Li₃H⁹⁺ as a T: a lower bound from the local energy of a combination of Slater functions

An electron moves around these fixed nuclei, with positions (x, y, z) in bohr:
  1: charge 1 at (−0.132, 0, 0)
  2: charge 3 at (0.268, 0, 0)
  3: charge 3 at (−0.132, 0.4, 0)
  4: charge 3 at (−0.132, −0.4, 0)
E is the ground-state energy. In atomic units, without the constant repulsion between the nuclei, H = −∇²/2 + V, where V is the sum over the nuclei of −(charge)/(distance from the nucleus). Write Δ for ∇².
A variational calculation with many Gaussians gives E ≈ −18.893 (computed). The task is to prove a lower bound without a basis set.

Terms that are alike share a coefficient, and are written as sums:
  Σ is over all the nuclei
  Σ_B is over nucleus 2
  Σ_C is over nuclei 3 and 4
  Σ_K is over the pair (1, 2), 0.40 apart
  Σ_L is over the pairs (1, 3) and (1, 4), 0.40 apart
  Σ_M is over the pairs (2, 3) and (2, 4), 0.57 apart
  Σ_T is over the triples (1, 2, 3) and (1, 2, 4)
Inside a sum, a, b and d are the electron's distances from the first, second and third nucleus. So |∇a| = 1 and Δa = 2/a, and c = ∇a·∇b is the cosine of the angle between the directions to the two nuclei. Also r² = x² + y² + z².

For a positive function P, which may have cusps but no kink across a surface, the local energy of φ = P is
  W = Hφ/φ = V − ΔP/(2P).
For any state ψ, integration by parts gives ⟨ψ|H − W|ψ⟩ = ∫|∇ψ − ψ∇φ/φ|²/2 ≥ 0, so E ≥ inf W (Barta's inequality). If P is a linear combination of fixed functions, W ≥ a given bound is one linear constraint on the coefficients for each point, so the best bound comes from linear programs, and needs no integrals. Only a few constraints are active. Adding a multiple of f to P changes W at the rate ((V − W)f − Δf/2)/P. The sum of these rates, weighted by the active constraints' Lagrange multipliers, is the rate at which the best bound starts to change, so it gives the coefficient's sign. The exception is an f that outgrows P far away, as a negative coefficient would then make P negative. Limits are for ε → 0⁺. Where W diverges, the constraint is that its leading coefficient is not negative, and the rates are those of that coefficient. The rates use the printed coefficients. Multipliers and optimized values are only computed. The multipliers add up to 1, apart from those where W diverges, and negligible ones are left out. “Proved” means that P > 0 and W ≥ the bound were verified for all configurations by interval arithmetic on boxes, with 1/r as a coordinate far away, and with each pole bounded through its coefficient. Proved bounds are rounded down, and the gaps and their percentages come from the bounds and E as printed.

Far away, W tends to −k²/2 if P falls off as exp(−kr), so the bound can only approach E if k ≤ √(−2E) ≈ 6.15. Start with equal orbitals on all the nuclei, P = Σ(exp(−5.3a)). At a nucleus, W has a pole with coefficient 5.3/P minus the charge. For one nucleus of each kind:
  nucleus 1: P ≈ 1.360, coefficient 2.897
  nucleus 2: P ≈ 1.220, coefficient 1.344
  nucleus 3: P ≈ 1.184, coefficient 1.476
No pole is negative, and E ≥ −25.4 is proved, which leaves a gap of 6.5 to the computed E. W is lowest at (0.08, 0.18, 0), 0.26 from nucleus 2, which is constraint (1).

Each new term comes from a scan of simple ones, with exponents and constants sized from the variational calculation. Every candidate in turn is added, with all the coefficients roughly optimized, and is set aside if that fails or makes them very large. One of the rest is picked by how close its bound comes to the computed E, with a penalty for a long formula. The other candidates shown are sampled afterwards, favouring those that gain, but leaving out any that beat it or nearly tie. Pairs of the candidates shown are tried too, though some may be skipped. A pair is kept only if it looks clearly better than those tried that include the term picked and have no tiny coefficient. The search also tries dropping a term that it added earlier. These tries are reported only when they are adopted.

Round 1. About 120 candidates are tried for a term βf, including these:
  f = Σ_M(b exp(−5.3a)), Δf = Σ_M((2/b − 10.6b/a + 28.09b − 10.6c) exp(−5.3a)). It outgrows P far away, so β ≥ 0.
  f = Σ_T((a + b + d) exp(−1.8a − 1.8b − 1.8d)).
  f = Σ_M((b² − a²) exp(−10b)), Δf = Σ_M((20a²/b − 60b − 100a² + 40ac + 100b²) exp(−10b)).
  f = Σ_K((a² − b²) exp(−10a)), Δf = Σ_K((−60a + 20b²/a + 100a² − 100b² + 40bc) exp(−10a)).
  f = Σ_T(exp(−1.8a − 1.8b − 1.8d)).
  f = exp(−5.3√(0.1 + r²)), Δf = (28.09r²/(0.1 + r²) + 5.3r²/((0.1 + r²)√(0.1 + r²)) − 15.9/√(0.1 + r²)) exp(−5.3√(0.1 + r²)).
With all the coefficients optimized again:
  f | rate at (1) | best β | bound
  Σ_M(b exp(−5.3a)) | −2.2 | no gain (meaning under about 1% of what is left to gain)
  Σ_T((a + b + d) exp(−1.8a − 1.8b − 1.8d)) | 1.4 | 0.45 | −24.9
  Σ_M((b² − a²) exp(−10b)) | 0.70 | 0.78 | −24.9
  Σ_K((a² − b²) exp(−10a)) | 0.51 | 2.4 | −24.4
  Σ_T(exp(−1.8a − 1.8b − 1.8d)) | 4.6 | 3.0 | −20.8
  exp(−5.3√(0.1 + r²)) | 2.1 | 2.5 | −23.0
Keep Σ_T(exp(−1.8a − 1.8b − 1.8d)), so that P = Σ(exp(−5.3a)) + β Σ_T(exp(−1.8a − 1.8b − 1.8d)).
With β = 3, E ≥ −20.8 is proved, which leaves a gap of 1.9.
At the optimum, the active constraint is:
  (1) (0.26, 0.18, 0), 0.18 from nucleus 2: multiplier 1

Round 2. About 120 candidates are tried for a term γf, including these:
  f = z² exp(−5.3√(0.3 + r²))/(0.3 + r²), Δf = (2/(0.3 + r²) − 37.1z²/((0.3 + r²)√(0.3 + r²)) − 14z²/(0.3 + r²)² + 28.09r²z²/(0.3 + r²)² + 26.5r²z²/((0.3 + r²)²√(0.3 + r²)) + 8r²z²/(0.3 + r²)³) exp(−5.3√(0.3 + r²)).
  f = Σ_K(exp(−4.24a − 1.06b)), Δf = Σ_K((−8.48/a − 2.12/b + 1.1236(17 + 8c)) exp(−4.24a − 1.06b)).
  f = Σ_K(exp(−5.3a)/(1 + b)), Δf = Σ_K((−10.6/(a(1 + b)) + 28.09/(1 + b) − 2/(b(1 + b)²) + 10.6c/(1 + b)² + 2/(1 + b)³) exp(−5.3a)).
  f = Σ_K(exp(−5.3a)/(0.3 + b)), Δf = Σ_K((−10.6/(a(0.3 + b)) + 28.09/(0.3 + b) − 2/(b(0.3 + b)²) + 10.6c/(0.3 + b)² + 2/(0.3 + b)³) exp(−5.3a)).
With all the coefficients optimized again:
  f | rate at (1) | best γ | bound
  z² exp(−5.3√(0.3 + r²))/(0.3 + r²) | −0.066 | −1.9 | −20.68
  Σ_K(exp(−4.24a − 1.06b)) | −0.46 | −2.1 | −20.01
  Σ_K(exp(−5.3a)/(1 + b)) | −0.56 | −1.7 | −19.91
  Σ_K(exp(−5.3a)/(0.3 + b)) | −1.2 | −0.23 | −20.52
Keep Σ_K(exp(−5.3a)/(1 + b)), so that P = Σ(exp(−5.3a)) + β Σ_T(exp(−1.8a − 1.8b − 1.8d)) + γ Σ_K(exp(−5.3a)/(1 + b)).
With γ = −1.7 and β = 3.4, E ≥ −19.92 is proved, which leaves a gap of 1.0.
At the optimum, the active constraints are:
  (1) (0.3, 0.23, 0), 0.23 from nucleus 2: multiplier 1
  (2) (ε − 0.132, 0, 0), on nucleus 1: the coefficient of 1/ε in W, multiplier 0.29

Round 3. About 120 candidates are tried for a term δf, including these:
  f = Σ_B(a³ exp(−5.3a)), Δf = Σ_B((12a − 42.4a² + 28.09a³) exp(−5.3a)). It outgrows P far away, so δ ≥ 0.
  f = Σ_K((a² − b²) exp(−10a)).
  f = Σ_K((a + b)² exp(−2.65a − 2.65b)), Δf = Σ_K((4(a + b)/a − 5.3(a + b)²/a + 4(a + b)/b − 5.3(a + b)²/b + 4(1 + c) − 21.2(1 + c)(a + b) + 14.045(1 + c)(a + b)²) exp(−2.65a − 2.65b)). It outgrows P far away, so δ ≥ 0.
  f = Σ_C(exp(−5.3a)/(1 + a)), Δf = Σ_C((−10.6/(a(1 + a)) + 28.09/(1 + a) − 2/(a(1 + a)²) + 10.6/(1 + a)² + 2/(1 + a)³) exp(−5.3a)).
  f = Σ_L(exp(−5.3a)/(1 + b)), Δf = Σ_L((−10.6/(a(1 + b)) + 28.09/(1 + b) − 2/(b(1 + b)²) + 10.6c/(1 + b)² + 2/(1 + b)³) exp(−5.3a)).
With all the coefficients optimized again:
  f | rates at (1), (2) | weighted sum | best δ | bound
  Σ_B(a³ exp(−5.3a)) | −0.14, −0.0044 | −0.14 | no gain
  Σ_K((a² − b²) exp(−10a)) | 0.0042, −0.82 | −0.23 | −0.85 | −19.81
  Σ_K((a + b)² exp(−2.65a − 2.65b)) | −0.011, −0.11 | −0.043 | no gain
  Σ_C(exp(−5.3a)/(1 + a)) | −0.77, −0.098 | −0.80 | −0.30 | −19.68
  Σ_L(exp(−5.3a)/(1 + b)) | −0.97, 3.5 | 0.045 | 0.58 | −19.89
Keep Σ_C(exp(−5.3a)/(1 + a)), so that P = Σ(exp(−5.3a)) + β Σ_T(exp(−1.8a − 1.8b − 1.8d)) + γ Σ_K(exp(−5.3a)/(1 + b)) + δ Σ_C(exp(−5.3a)/(1 + a)).
With δ = −0.3, γ = −1.69 and β = 3.2, E ≥ −19.69 is proved, which leaves a gap of 0.80.
At the optimum, the active constraints are:
  (1) (0.28, 0.28, 0), 0.28 from nucleus 2: multiplier 0.89
  (2) (−0.03, 0.37, 0), 0.11 from nucleus 3: multiplier 0.11
  (3) (ε − 0.132, 0, 0), on nucleus 1: the coefficient of 1/ε in W, multiplier 0.32

Round 4. So far k = 5.3. Try other values in P = Σ(exp(−ka)) + β Σ_T(exp(−ka/3 − kb/3 − kd/3)) + γ Σ_K(exp(−ka)/(1 + b)) + δ Σ_C(exp(−ka)/(1 + a)), with k/3 rounded up to two digits, optimizing the coefficients for each:
  k = 4.4: −23.25
  k = 4.9: −20.01
  k = 5.3: −19.68
  k = 5.7: −20.19
  k = 6.1: −21.83
So k stays at 5.3.

Round 5. About 120 candidates are tried for a term ηf, including these:
  f = Σ_L(exp(−5.3a)/(1 + b)).
  f = Σ_L(b² exp(−5.3a)), Δf = Σ_L((6 − 10.6b²/a + 28.09b² − 21.2bc) exp(−5.3a)). It outgrows P far away, so η ≥ 0.
  f = Σ_K(exp(−5.3a − 2.65b)), Δf = Σ_K((−10.6/a − 5.3/b + 7.0225(5 + 4c)) exp(−5.3a − 2.65b)).
  f = Σ_M((a − b) exp(−5.3a)), Δf = Σ_M((2/a − 10.6(a − b)/a − 2/b + 10.6(c − 1) + 28.09(a − b)) exp(−5.3a)).
  f = Σ_M(exp(−1.06a − 4.24b)), Δf = Σ_M((−2.12/a − 8.48/b + 1.1236(17 + 8c)) exp(−1.06a − 4.24b)).
With all the coefficients optimized again:
  f | best η | bound
  Σ_L(exp(−5.3a)/(1 + b)) | 0.53 | −19.64
  Σ_L(b² exp(−5.3a)) | 0.43 | −19.67
  Σ_K(exp(−5.3a − 2.65b)) | −0.76 | −19.59
  Σ_M((a − b) exp(−5.3a)) | 0.21 | −19.47
  Σ_M(exp(−1.06a − 4.24b)) | 0.23 | −19.65
Keep Σ_M((a − b) exp(−5.3a)), so that P = Σ(exp(−5.3a)) + β Σ_T(exp(−1.8a − 1.8b − 1.8d)) + γ Σ_K(exp(−5.3a)/(1 + b)) + δ Σ_C(exp(−5.3a)/(1 + a)) + η Σ_M((a − b) exp(−5.3a)).
With η = 0.2, δ = −0.41, γ = −1.57 and β = 2.2, E ≥ −19.48 is proved, which leaves a gap of 0.59.

Round 6. About 120 candidates are tried for a term ζf, including these:
  f = Σ_K((b² − a²) exp(−10b)), Δf = Σ_K((20a²/b − 60b − 100a² + 40ac + 100b²) exp(−10b)).
  f = Σ_K(exp(−5.3b)/(0.3 + a)), Δf = Σ_K((−10.6/(b(0.3 + a)) + 28.09/(0.3 + a) − 2/(a(0.3 + a)²) + 10.6c/(0.3 + a)² + 2/(0.3 + a)³) exp(−5.3b)).
  f = Σ_B(a² exp(−10a)), Δf = Σ_B((6 − 60a + 100a²) exp(−10a)).
  f = exp(−10√(0.1 + r²)), Δf = (100r²/(0.1 + r²) + 10r²/((0.1 + r²)√(0.1 + r²)) − 30/√(0.1 + r²)) exp(−10√(0.1 + r²)).
  f = Σ_T(abd exp(−1.8a − 1.8b − 1.8d)).
  f = Σ_M(ab exp(−5a − 5b)), Δf = Σ_M((2a/b + 2b/a − 10a(2 + c) − 10b(2 + c) + 2c + 50ab(1 + c)) exp(−5a − 5b)).
With all the coefficients optimized again:
  f | best ζ | bound
  Σ_K((b² − a²) exp(−10b)) | −0.088 | −19.45
  Σ_K(exp(−5.3b)/(0.3 + a)) | −0.029 | −19.45
  Σ_B(a² exp(−10a)) | no gain
  exp(−10√(0.1 + r²)) | −0.53 | −19.42
  Σ_T(abd exp(−1.8a − 1.8b − 1.8d)) | no gain
  Σ_M(ab exp(−5a − 5b)) | 3.0 | −19.37
Keep Σ_M(ab exp(−5a − 5b)), so that P = Σ(exp(−5.3a)) + β Σ_T(exp(−1.8a − 1.8b − 1.8d)) + γ Σ_K(exp(−5.3a)/(1 + b)) + δ Σ_C(exp(−5.3a)/(1 + a)) + η Σ_M((a − b) exp(−5.3a)) + ζ Σ_M(ab exp(−5a − 5b)).
With ζ = 3, η = 0.2, δ = −0.35, γ = −1.54 and β = 2.11, E ≥ −19.39 is proved, which leaves a gap of 0.50.

So far, P = Σ(exp(−5.3a)) + 2.11 Σ_T(exp(−1.8a − 1.8b − 1.8d)) − 1.54 Σ_K(exp(−5.3a)/(1 + b)) − 0.35 Σ_C(exp(−5.3a)/(1 + a)) + 0.2 Σ_M((a − b) exp(−5.3a)) + 3 Σ_M(ab exp(−5a − 5b))
gives E ≥ −19.39. The gap is 2.6% of the binding energy, −E.

The search went further. Those steps are left out, as each gained little or was not proved, but they did lead to a better bound. The best one proved is E ≥ −19.36, which leaves a gap of 0.47, and comes from
  P = Σ(exp(−5.3a)) + 2.05 Σ_T(exp(−1.8a − 1.8b − 1.8d)) − 1.52 Σ_K(exp(−5.3a)/(1 + b)) − 0.35 Σ_C(exp(−5.3a)/(1 + a)) + 0.2 Σ_M((a − b) exp(−5.3a)) + 4 Σ_M(ab exp(−5a − 5b)) + 0.1 Σ_L((b² − a²) exp(−10b)).